Frustrated array of π junctions at offset charge 1/2 on the honeycomb lattice with second neighbours: moment bootstrap

On the infinite honeycomb lattice with second neighbours (short bonds to first and long bonds to second neighbours), each site has a phase θ and an integer charge n = −i∂/∂θ. A site has 3 short bonds and 6 long bonds. With ν = n − 1/2 and θ_ij = θ_i − θ_j,
H = ½ Σ ν_i² + (1/3) Σ_short cos θ_ij + (1/6) Σ_long cos θ_ij.
Bound the ground-state energy per site, e.

Bounds and proved ranges are rounded outwards (lower ends down, upper ends up). Gaps come from the rounded bounds.

A first lower bound is an uncertainty relation. Let C + iS = −(1/3) Σ_short exp i(θ − θ_j) − (1/6) Σ_long exp i(θ − θ_j) around a site, so that C² + S² ≤ 4. For A = ν − i(0.4)S, A†A ≥ 0 reads ν² ≥ 0.4C − 0.16S². A site's energy is at least ½ν² − ½C ≥ 0.08C² − 0.3C − 0.32, so e ≥ −0.60125. Using instead ν² ≥ 1/4 and C ≤ 2 gives −7/8.

Trial states give the upper bounds 0.012 from a mean-field product with ⟨n⟩ = 0.50 and |⟨exp iθ⟩| = 0.65; −0.001 from a product of clusters of 4 sites.

The bootstrap works with the moments of a large periodic lattice's ground state, which stays a ground state when averaged over the space group, complex conjugation, the global phase and (θ, ν) → (−θ, −ν). Let 1 be a neighbour of site 0 across a short bond and 2 be a neighbour across a long bond, with a prime for another such neighbour, and average over the choices. Products are Weyl-ordered. Then
e = ½⟨ν²⟩ + ½⟨cos(θ₀ − θ₁)⟩ + ½⟨cos(θ₀ − θ₂)⟩.
Minimizing this under constraints that the ground state obeys gives a lower bound. For any operators O, the matrix ⟨O†O′⟩ is positive (positivity), and ⟨[H, O]⟩ = 0 (stationarity). As no O can lower the energy, the matrix G(O, O′) = ½⟨O†[H, O′] + O′†[H, O]⟩ is positive too (stability). For example,
⟨[H, ν₀ exp i(θ₀ − θ₁)]⟩ = 1/6 + (1/3)⟨cos(θ₁ − θ₁′)⟩ + ½⟨cos(θ₁ − θ₂)⟩ − ⟨ν₀ν₁ cos(θ₀ − θ₁)⟩ + ⟨ν₀² cos(θ₀ − θ₁)⟩ − (1/6)⟨cos(2θ₀ − 2θ₁)⟩ − (1/3)⟨cos(2θ₀ − θ₁ − θ₁′)⟩ − ½⟨cos(2θ₀ − θ₁ − θ₂)⟩ = 0
⟨[H, ν₀ exp i(θ₀ − θ₂)]⟩ = 1/12 + ½⟨cos(θ₁ − θ₂)⟩ + (5/12)⟨cos(θ₂ − θ₂′)⟩ − ⟨ν₀ν₂ cos(θ₀ − θ₂)⟩ + ⟨ν₀² cos(θ₀ − θ₂)⟩ − (1/12)⟨cos(2θ₀ − 2θ₂)⟩ − ½⟨cos(2θ₀ − θ₁ − θ₂)⟩ − (5/12)⟨cos(2θ₀ − θ₂ − θ₂′)⟩ = 0
G(ν, ν) = −½⟨cos(θ₀ − θ₁)⟩ − ½⟨cos(θ₀ − θ₂)⟩
G(exp(iθ), exp(iθ)) = 1/2
G(ν exp(iθ), ν exp(iθ)) = 1/8 + (3/2)⟨ν²⟩ − ½⟨cos(θ₀ − θ₁)⟩ − ½⟨cos(θ₀ − θ₂)⟩
G(exp(iθ), ν exp(iθ)) = 1/4 + ⟨ν²⟩

The first rung is positivity for the operators 1, ν₀, and ν_j and exp ±iθ_0j for the 9 neighbours j of site 0. Later rungs add stationarity and stability, which grow with the moments in use, and these groups of operators (not counting any that the first rung has):
phases (10 operators): exp iθ within one step
doubles (18 operators): exp 2iθ_ij on bonds at site 0
kicks (56 operators): exp iθ_i times 1, ν_i, ν_j or exp iθ_ij on the same bonds
currents (36 operators): ν_i exp ±iθ_ij there
integers: ⟨O†N(N − 1)O′⟩ is positive for phase factors O, as N = n₀ or n₀ + n_j is a whole number
Each dual certificate is checked in interval arithmetic. Its residual is controlled by a priori bounds from ⟨ν²⟩ ≤ 2.3, which holds because e is at most the energy of n = 0.

Each row keeps the earlier constraints. Where there was a choice, the first column shows the gap that each candidate would leave, and the best was taken. Gaps to −0.001 are relative to the best trial state's gain over the state n = 0, which is 1/8 + 0.001 = 0.126.
gap if added | added | moments | largest matrix | e ≥ | gap | seconds (other candidates excluded)
– | first rung | 23 | 29 | −0.168 | 133% | 0.02
phases 133%, doubles 133%, kicks 88%, currents 89%, integers 112%, stationarity 133%, stability 133% | kicks | 90 | 56 | −0.112 | 88% | 0.04
phases 88%, doubles 88%, currents 88%, integers 68%, stationarity 87%, stability 88% | integers | 318 | 56 | −0.087 | 68% | 0.1
phases 68%, doubles 68%, currents 66%, stationarity 65%, stability 67% | stationarity | 318 | 56 | −0.083 | 65% | 0.1
phases 65%, doubles 65%, currents 63%, stability 59% | stability | 755 | 56 | −0.075 | 59% | 0.9
phases 59%, doubles 59%, currents 55% | currents | 755 | 65 | −0.070 | 55% | 2
phases 55%, doubles 54% | doubles | 994 | 83 | −0.069 | 54% | 3
– | phases | 994 | 83 | −0.069 | 54% | 3
The last rung has 88 stationarity equations. Its gap is 82% without integers, 63% without stability, 59% without currents, 58% without stationarity, 56% without kicks, 55% without doubles and still 54% without phases.

Some optimal moments of the first and last rungs follow. They are uncertified, and quantities at an optimum use their unrounded values. Extremizing a moment on the last rung, with the energy held below the best trial state's, proves a range for it. A dash marks a first-rung moment that isn't in e.
moment | first rung | last rung | proved range
⟨ν²⟩ | 0.12 | 0.27 | 0.25 to 0.45
⟨cos(θ₀ − θ₁)⟩ | −0.23 | −0.22 | −0.39 to 0.01
⟨cos(θ₀ − θ₂)⟩ | −0.22 | −0.19 | −0.30 to 0.11
⟨ν₀ν₁⟩ | – | −0.04 | −0.24 to 0.21
⟨cos(2θ₀ − 2θ₁)⟩ | – | 0.08 | −0.17 to 0.19
At the last optimum, G(exp(iθ), ν exp(iθ))² ≤ G(exp(iθ), exp(iθ)) G(ν exp(iθ), ν exp(iθ)) reads 0.523² ≤ 0.500 × 0.740. In all, −0.069 ≤ e ≤ −0.001.

With kicks, integers, stationarity, stability and currents added, at other Josephson couplings:
factor | e ≥ | trial state's e | ⟨ν²⟩
1/4 | 0.083 | 0.100 | 0.250 to 0.290
1/2 | 0.036 | 0.070 | 0.252 to 0.339
2 | −0.31 | −0.18 | 0.26 to 0.61
4 | −0.79 | −0.61 | 0.32 to 0.82